Young-diagram inequalities for an SU(4) strip with two sites and two triangles per cell

For each n ∈ ℤ, the sites aₙ and bₙ have four states (colours), P swaps two sites, and

H = Σₙ [2 [P(aₙ, bₙ) + P(bₙ, aₙ₊₂)] + P(aₙ, aₙ₊₁) + P(aₙ, aₙ₊₂)].

Bound the ground-state energy per cell, e, in exact rationals.

Bounds are rounded outwards (lower ones down, upper ones up), but values after ≈ are rounded to the nearest. The gap and percentages come from the printed bounds.

Averaged over n, let x = ⟨P(aₙ, bₙ) + P(bₙ, aₙ₊₂)⟩/2, y = ⟨P(aₙ, aₙ₊₁)⟩ and z = ⟨P(aₙ, aₙ₊₂)⟩, so that e = 4x + y + z. A block here is two groups of sites, with one coupling inside each and one between them. The sum P(A) of all swaps in a group equals Σ(column − row) over the boxes of its Young diagram, which has at most four rows and is written by row lengths. The swaps across are P(A; B) = P(A ∪ B) − P(A) − P(B), and α⊗β → γ gives the diagrams of A, B and A ∪ B. A block's lowest level, averaged over its images under the lattice's symmetries, is a linear inequality on the means, and a linear program combines these.

Single bonds give x ≥ −1, y ≥ −1 and z ≥ −1, so e ≥ −4 − 1 − 1 = −6. Such blocks of three or four gain nothing in x, y and z alone.

Blocks of up to five sites:
- P(b₁, a₂, b₃, a₄; a₃) is least for [211]⊗[1] → [2111], at −5 + 2 = −3, so x + y ≥ −3/2 (the last optimum had −2).
- P(a₁, b₁, b₃, a₅; a₃) is least for [211]⊗[1] → [2111], at −5 + 2 = −3, so x + z ≥ −3/2 (was −2).
- 2P(a₁, a₃; b₁) − P(a₁, a₃) is least for [11]⊗[1] → [111], at 2(−3 + 1) − (−1) = −3, tied with [2]⊗[1] → [21], so 4x − z ≥ −3.
Then e = (x + y) + (7/5)(x + z) + (2/5)(4x − z) ≥ −3/2 − 21/10 − 6/5 = −24/5 = −4.8. An optimal point is x = −9/10, y = −3/5, z = −3/5.

Blocks of six sites:
- P(a₁, b₁, a₂, b₃, a₄; a₃) is least for [221]⊗[1] → [2211], at −5 + 2 = −3, tied with [311]⊗[1] → [3111], so 2x + 2y + z ≥ −3 (was −18/5).
- P(a₁, b₁, a₂, b₃, a₅; a₃) is least for [221]⊗[1] → [2211], at −5 + 2 = −3, tied with [311]⊗[1] → [3111], so 2x + y + 2z ≥ −3 (was −18/5).
Then e = (1/7)(2x + 2y + z) + (5/7)(2x + y + 2z) + (4/7)(4x − z) ≥ −3/7 − 15/7 − 12/7 = −30/7 ≈ −4.2857. An optimal point is x = −6/7, y = −3/7, z = −3/7.

All two-group blocks of up to six among nine consecutive sites (ordered a₁, b₁, a₂, …), with 13 unknowns, stay at −30/7.

From above, take products of antisymmetrized blocks. A swap is −1 inside one, and between blocks its mean is the chance of equal colours. Periods of 1, 2, 3 and 4 cells were searched.
- Single sites, repeated every three cells: give colour 1 to a₁, b₃, colour 2 to b₁, a₂ and colour 3 to b₂, a₃. Then x = 0, y = 0 and z = 0, so e ≤ 0.
- Pairs, repeated every four cells: antisymmetrize a₁b₁ in colours {1, 2}, a₂b₂ in colours {3, 4}, a₃b₃ in colours {3, 4} and a₄b₄ in colours {1, 2}. Then x = (−4×1 + 4×0)/8 = −1/2, y = (2×0 + 2×1/2)/4 = 1/4 and z = 0, so e ≤ −7/4 = −1.75.
- Up to four sites, repeated every four cells: antisymmetrize a₁b₁a₃b₃ in a singlet and a₂b₂a₄b₄ in a singlet. Then x = (−6×1 + 2×1/4)/8 = −11/16, y = 1/4 and z = (−2×1 + 2×1/4)/4 = −3/8, so e ≤ −23/8 = −2.875.

Numerically, weighted clusters of 8 sites certify e ≥ −4.800 (3 s), and a matrix-product state of bond dimension 32 certifies e ≤ −3.235 (26 s). The gap between the rational bounds −30/7 and −23/8 is 1.41, about 30% of the best upper bound's depth below the infinite-temperature energy of 1.5.

The matrix-product state has x = −0.760, y = 0.124 and z = −0.320 (uncertified).

With coupling J on the y and z bonds, e = 4x + Jy + Jz. Other blocks then matter too:
- P(a₁, b₁, a₂, a₄, a₅; a₃) is least for [221]⊗[1] → [2211], at −5 + 2 = −3, tied with [311]⊗[1] → [3111], so x + 2y + 2z ≥ −3.

J | optimal x, y, z | e ≥
0 to 2/3 | −9/10, 0, −3/5 | −18/5 − (3/5)J
2/3 to 3 | −6/7, −3/7, −3/7 | −24/7 − (6/7)J
3 to 8 | −3/5, −3/5, −3/5 | −12/5 − (6/5)J